Comparing four minima of two electrons on charges 1/2, 3/2 and 1/2

Two electrons move in the continuum around fixed charges 3/2, 1/2 and 1/2. In atomic units Ĥ has their kinetic energy and all Coulomb energies, including C/R among the centres. E(R) is the lowest level of the symmetry named:
(a) X(1), X(2) and X(3) lie on a line in that order, with spacing R, with charges (1/2, 3/2, 1/2): ¹Σg⁺ (totally symmetric) of D∞h
(b) X(1), X(2) and X(3) lie on a line in that order, with spacing R, with charges (3/2, 1/2, 1/2): ¹Σ⁺ (totally symmetric) of C∞v
(c) X(1) and X(3) are each a distance R from X(2), at an angle of 90°, with charges (1/2, 3/2, 1/2): ¹A₁ of C2v
(d) X(1), X(2) and X(3) form an equilateral triangle of side R, with charges (3/2, 1/2, 1/2): ¹A₁ of C2v
How do their minima over R compare?

Bounds are rounded outwards (lower ones down, upper ones up). Differences between minima and their percentages come from the printed bounds.

At sizes chosen from an uncertified scan of each curve, correlated Gaussians give upper bounds. Lower bounds come from Bazley's projection of the repulsion, or from Temple's inequality weighted by the inverse kinetic energy, with Bazley's bound on the next level of the same symmetry. Near each minimum:

curve | C | enclosures of E at sizes R
(a) | 2·(3/4)/1 + (1/4)/2 = 1.625 | [−1.64083231, −1.64082327] at 1.697, [−1.64084490, −1.64083658] at 1.71, [−1.64082960, −1.64082161] at 1.722
(b) | (1/4)/1 + (3/4)/1 + (3/4)/2 = 1.375 | [−1.57382213, −1.57381460] at 1.525, [−1.57383246, −1.57382559] at 1.54, [−1.57381861, −1.57381227] at 1.549
(c) | 2·(3/4)/1 + (1/4)/1.414 ≈ 1.677 | [−1.64083905, −1.64083669] at 1.673, [−1.64084327, −1.64084094] at 1.68, [−1.64083943, −1.64083657] at 1.686
(d) | (1/4)/1 + 2·(3/4)/1 = 1.75 | [−1.62699634, −1.62699299] at 1.702, [−1.62700092, −1.62699807] at 1.71, [−1.62699604, −1.62699326] at 1.716

Scaling lengths by R turns R²Ĥ into a kinetic energy plus R times a fixed potential, so R²E is concave and lies above its chords. The chords through those sizes bound the minimum, and chords through further ones, which are not listed, show that E is higher in the rest of the range given. Where that range is open at one end or both, bounds without the electrons' repulsion cover what remains. A minimum over less than all R may be only local.

curve | sizes solved | range | R at the minimum | minimum | above (c)
(a) | 19 | R ≤ 9 | 1.697 to 1.722 | [−1.6408630, −1.64083658] | [−0.00002206, 0.00001192]
(b) | 20 | R ≤ 8.5 | 1.525 to 1.549 | [−1.5738652, −1.57382559] | [0.06697574, 0.06702291] (±0.035%)
(c) | 20 | R ≤ 11 | 1.673 to 1.686 | [−1.6408485, −1.64084094] | —
(d) | 19 | R ≤ 7.5 | 1.702 to 1.716 | [−1.6270078, −1.62699807] | [0.01383314, 0.01385043] (±0.062%)

The minima are ordered {(a), (c)} < (d) < (b), with overlapping enclosures in braces. Nothing is proved about other shapes.